A renormalized lower bound for the ANNNI chain

Each site n ∈ ℤ has a spin ½, with Pauli matrices Xₙ, Yₙ, Zₙ, and

H = Σₙ [−XₙXₙ₊₁ + 0.5 XₙXₙ₊₂ − Zₙ].

Bound the ground-state energy per site, e, by consistent marginals that a matrix-product tensor compresses.

Bounds are rounded outwards (lower ones down, upper ones up). Gaps come from the printed numbers.

Take the matrix-product state with A(↑) = [[5, 0], [0, −1]] and A(↓) = [[0, 2], [2, 0]]. On the entries 11, 12, 22 of a symmetric M, its transfer map M → ΣAMAᵀ is [[25, 0, 4], [0, −1, 0], [4, 0, 1]], with leading eigenvalue 13 + 4√10 ≈ 25.65. Contracting with the fixed point [[0.860, 0], [0, 0.140]] (shown rounded) on both sides gives ⟨XₙXₙ₊₁⟩ = 0.27729, ⟨XₙXₙ₊₂⟩ = −0.01081 and ⟨Zₙ⟩ = 0.90137, so e ≤ −1.1840. Bond dimension χ = 32 gives e ≤ −1.198070. The best product state found has −1.055556, which puts the correlation energy at about 0.142514. Gaps to −1.198070, in brackets below, are fractions of that.

Minimizing the energy over density matrices of a window whose left and right marginals agree gives e ≥ −1.287 on 3 sites (62%), −1.216 on 4 (13%), −1.211 on 5 (9.1%), −1.2060 on 6 (5.6%), −1.2001 on 7 (1.4%) and −1.1998 on 8 (1.2%), the last in 15 s.

Beyond six sites, keep only ω = (1⊗W⊗1)ρ(1⊗W⊗1)ᵀ, of side 4χ², where W sends the inner spins to the product of their matrices: ↑↑ → [[25, 0], [0, 1]], ↑↓ → [[0, 10], [−2, 0]], ↓↑ → [[0, −2], [10, 0]], ↓↓ → [[4, 0], [0, 4]], and so on. If R and L multiply in one more spin's matrix on the right and on the left, the next length's ω′ ⪰ 0 has tr_right ω′ = (1⊗R)ω(1⊗R)ᵀ and tr_left ω′ = (L⊗1)ω(L⊗1)ᵀ. The state is also averaged over the rotation by π about z, which the six-site ρ must respect. The true state meets all these conditions whatever the tensor, so each entry below is a lower bound on e. A column ends when it stalls, closes the gap or grows costly.

sites | side of ρ | the tensor above | a χ = 3 tensor with energy −1.19765 | a χ = 4 tensor with energy −1.198024
8 | 256 | −1.2004 (1.6%), 0.1 s | −1.1998 (1.2%), 0.3 s | −1.1998 (1.2%), 4 s
12 | 4096 | −1.2004 (1.6%), 0.2 s | −1.19831 (0.17%), 1 s | −1.19830 (0.16%), 14 s
16 | 65536 | not run | −1.198122 (0.036%), 2 s | −1.198111 (0.029%), 26 s
24 | 2²⁴ | not run | −1.198112 (0.029%), 5 s | −1.198102 (0.022%), 56 s
32 | 2³² | not run | −1.198112 (0.029%), 9 s | not run

Compression leaves a gap of 0.000032 at best in this table, 54 times smaller than the 0.001730 of eight full sites. A random χ = 2 tensor gives −1.2002 (1.5%) on 12 sites, which beats the tensor above there. Altogether −1.198102 ≤ e ≤ −1.198070. The lower bound comes from the table's entry for 24 sites and χ = 4, and the upper from the state with χ = 32, by separate certificates that are not printed.

uncertified mean | optimum on 24 sites, χ = 4 | a trial state of large χ
XₙXₙ₊₁ | 0.2780 | 0.2781
XₙXₙ₊₂ | −0.0939 | −0.0935
Zₙ | 0.8731 | 0.8732